3-state Potts model on the body-centred tetragonal lattice, with J₁, J₂, J₃ and J₄

The infinite body-centred tetragonal lattice consists of the integer points (x, y, z) with all three coordinates even or all odd, with metric R² = x² + y² + 3z². Each site has one of 3 colours s, and H = Σ J δ(sᵢ, sⱼ), counting each pair once, with couplings labelled by symmetry class.

class | R² | example | pairs per site
1 | 4 | (0,0,0) to (2,0,0) | 2
2 | 5 | (0,0,0) to (1,1,1) | 4
3 | 8 | (0,0,0) to (2,2,0) | 2
4 | 12 | (0,0,0) to (0,0,2) | 1

Bound the ground-state energy per site, E₀, for (J₁, J₂, J₃, J₄) = (3, 2, 2, 1), (6, −1, 1, 2), (5, −3, 3, −1) and (6, 3, 1, −1).

With spatial averages P = ⟨δ(sᵢ, sⱼ)⟩, the energy per site is E = 2J₁P₁ + 4J₂P₂ + 2J₃P₃ + J₄P₄. An inequality that holds in every state of a small cluster can be averaged over all the cluster's symmetry images. That makes it a linear constraint on these moments in any configuration, periodic or not. Below, a, b, c, … are the values on a cluster's sites, in order, and brackets give the classes of their pairs. Each step adds a constraint that the last optimum violates, and minimizes E again. The steps were picked from a wider search, with the final certificate known.

For (3, 2, 2, 1), E = 6P₁ + 8P₂ + 4P₃ + P₄. Term by term, E ≥ 0 at the moments (P₁, P₂, P₃, P₄) = (0, 0, 0, 0).
On the tetrahedron a (0,0,0), b (2,0,0), c (0,2,0), d (1,1,1) [ab, ac in class 1; ad, bd, cd in 2; bc in 3], unit weights give ⟨Σ N²⟩ = 4 + 4P₁ + 6P₂ + 2P₃ ≥ 4+1+1, or L₁ = −1 + 2P₁ + 3P₂ + P₃ ≥ 0. Here N is the total weight of the sites of one colour, and 3 integers with a given sum have the least Σ N² when as equal as possible. It was −1 at the last optimum; now linear programming gives E ≥ 8/3 at (0, 1/3, 0, 0).
On the square a (0,0,0), b (2,0,0), c (0,2,0), d (2,2,0) [ab, ac, bd, cd in 1; ad, bc in 3], unit weights give ⟨Σ N²⟩ = 4 + 8P₁ + 4P₃ ≥ 4+1+1, or L₂ = −1 + 4P₁ + 2P₃ ≥ 0. It was −1; now E ≥ 17/6 at (1/4, 1/6, 0, 0).
On the rhombus a (0,0,0), b (−1,−1,1), c (1,1,1), d (0,0,2) [ab, ac, bd, cd in 2; bc in 3; ad in 4], unit weights give ⟨Σ N²⟩ = 4 + 8P₂ + 2P₃ + 2P₄ ≥ 4+1+1, or L₃ = −1 + 4P₂ + P₃ + P₄ ≥ 0. It was −1/3; now E ≥ 19/6 at (1/12, 1/6, 1/3, 0).
On a (0,0,0), b (2,0,0), c (0,2,0), d (2,2,0), e (1,1,1) [ab, ac, bd, cd in 1; ae, be, ce, de in 2; ad, bc in 3], unit weights give ⟨Σ N²⟩ = 5 + 8P₁ + 8P₂ + 4P₃ ≥ 4+4+1, or L₄ = −1 + 2P₁ + 2P₂ + P₃ ≥ 0. It was −1/6; now E ≥ 7/2 at (1/4, 1/4, 0, 0).
The certificate is E − 7/2 = (1/2)L₃ + 3L₄ + (1/2)P₃ + (1/2)P₄, in which no term is negative. From above, a search of periodic cells suggests colour 1 where 3x + y + 3z ≡ 0, 1, 3, 10 mod 12; colour 2 for 6, 8, 9, 11; otherwise colour 3 (12-site cell). Per cell 6 of 24, 12 of 48, 0 of 24 and 0 of 12 pairs are alike, which matches the optimum, so E₀ = 7/2.
Relative to the ordering energy (a uniformly random configuration’s energy minus this one’s), 19/3 − 7/2 = 17/6, the gap went 124%, 29%, 24%, 12%, 0, and dropping one constraint reopens it to 18% (L₃) or 12% (L₄). For general couplings the multipliers are (2J₂ − J₁)/2 on L₃, J₁ on L₄, (4J₃ − J₁ − 2J₂)/2 on P₃ and (J₁ − 2J₂ + 2J₄)/2 on P₄. Varying J₃ alone, the proof holds for J₃ ≥ 7/4.

For (6, −1, 1, 2), E = 12P₁ − 4P₂ + 2P₃ + 2P₄. With L₁ to L₄, E ≥ −3 at (0, 1, 1/2, 0).
On (0,0,0), (1,1,1), (0,0,2) [ab, bc in 2; ac in 4], weights 1, −1, 1 give ⟨Σ N²⟩ = 3 − 4P₂ + 2P₄ ≥ 1, or L₅ = 1 − 2P₂ + P₄ ≥ 0. It was −1; now E ≥ −1 at (0, 1, 1/2, 1).
On a (1,1,−1), b (0,0,0), c (2,0,0), d (0,2,0), e (1,1,1) [bc, bd in 1; ab, ac, ad, be, ce, de in 2; cd in 3; ae in 4], weights −1, 1, 1, 1, −1 give ⟨Σ N²⟩ = 5 + 4P₁ − 12P₂ + 2P₃ + 2P₄ ≥ 1, or L₆ = 2 + 2P₁ − 6P₂ + P₃ + P₄ ≥ 0. It was −5/2; now E ≥ −2/3 at (0, 5/12, 1/2, 0).
On the octahedron a (1,1,−1), b (0,0,0), c (2,0,0), d (0,2,0), e (2,2,0), f (1,1,1) [bc, bd, ce, de in 1; ab, ac, ad, ae, bf, cf, df, ef in 2; be, cd in 3; af in 4], weights −1, 1, 1, 1, 1, −1 give ⟨Σ N²⟩ = 6 + 8P₁ − 16P₂ + 4P₃ + 2P₄ ≥ 1+1, or L₇ = 2 + 4P₁ − 8P₂ + 2P₃ + P₄ ≥ 0. It was −1/3; now E ≥ −1/2 at (0, 3/8, 1/2, 0).
The certificate is E + 1/2 = (1/2)L₂ + (1/2)L₇ + 8P₁ + (3/2)P₄. Take colour 1 where 2x − 2y + 3z ≡ 0, 1, 3, 10 mod 12; colour 2 for 2, 4, 5, 7; otherwise colour 3 (12-site cell). Per cell 0 of 24, 18 of 48, 12 of 24 and 0 of 12 pairs are alike, which matches the optimum, so E₀ = −1/2.
Relative to the ordering energy, 4 + 1/2 = 9/2, the gap went 56%, 11%, 3.7%, 0, and dropping one constraint reopens it to 3.7% (L₂) or 3.7% (L₇). For general couplings the multipliers are (J₂ + 2J₃)/2 on L₂, −J₂/2 on L₇, 2J₁ − 4J₃ on P₁ and (J₂ + 2J₄)/2 on P₄. Varying J₃ alone, the proof holds for 1/2 ≤ J₃ ≤ 3. Below 1/2 the structure is beaten by colour 1 where x + y + z ≡ 0, 1 mod 4; otherwise colour 2 (4-site cell), with moments (0, 1/2, 1, 0). Above 3 it is beaten by colour 1 at (0,0,0); colour 2 at (0,2,0); otherwise colour 3, with periods (1,1,1), (3,−1,−1), (−1,3,−1) (4-site cell), with moments (1/4, 3/8, 0, 0).

For (5, −3, 3, −1), E = 10P₁ − 12P₂ + 6P₃ − P₄. With L₁ to L₇, E ≥ −9/2 at (1/4, 1/2, 0, 1).
The certificate is E + 9/2 = L₂ + (3/2)L₇ + P₃ + (5/2)(1 − P₄). Take colour 1 where 5x − y ≡ 0, 2, 6, 20 mod 24; colour 2 for 4, 8, 10, 14; otherwise colour 3 (12-site cell). Per cell 6 of 24, 24 of 48, 0 of 24 and 12 of 12 pairs are alike, which matches the optimum, so E₀ = −9/2.
Relative to the ordering energy, 1 + 9/2 = 11/2, dropping one constraint reopens the gap to 12% (L₂) or 18% (L₇). As P₁ = 1/4 + (1/4)L₂ − (1/2)P₃, any configuration within ε of E₀ has 1/4 − (1/2)ε ≤ P₁ ≤ 1/4 + (1/4)ε.

For (6, 3, 1, −1), E = 12P₁ + 12P₂ + 2P₃ − P₄. With L₁ to L₇, E ≥ 1 at (0, 0, 1, 1).
On the tetrahedron a (0,0,0), b (2,0,0), c (1,−1,1), d (1,1,1) [ab, cd in 1; ac, ad, bc, bd in 2], unit weights give ⟨Σ N²⟩ = 4 + 4P₁ + 8P₂ ≥ 4+1+1, or L₈ = −1 + 2P₁ + 4P₂ ≥ 0. It was −1; now E ≥ 3 at (0, 1/4, 1/2, 1).
The certificate is E − 3 = 2L₄ + 2L₈ + 4P₁ + (1 − P₄). Take colour 1 where 2x + y ≡ 0, 1 mod 6; colour 2 for 2, 3; otherwise colour 3 (6-site cell). Per cell 0 of 12, 6 of 24, 6 of 12 and 6 of 6 pairs are alike, which matches the optimum, so E₀ = 3.
Relative to the ordering energy, 25/3 − 3 = 16/3, the gap went 38%, 0, and dropping one constraint reopens it to 38% (L₈). Dropping just L₄ costs nothing. The simpler choice of colour 1 where x + y + z ≡ 0 mod 3; colour 2 for 2; otherwise colour 3 (3-site cell) has moments (0, 1/4, 1/2, 0), so the certificate's nonzero term is 1 − P₄ = 1, and it lies 1 above the lower bound.

The searches whose results were kept took 0.4 s.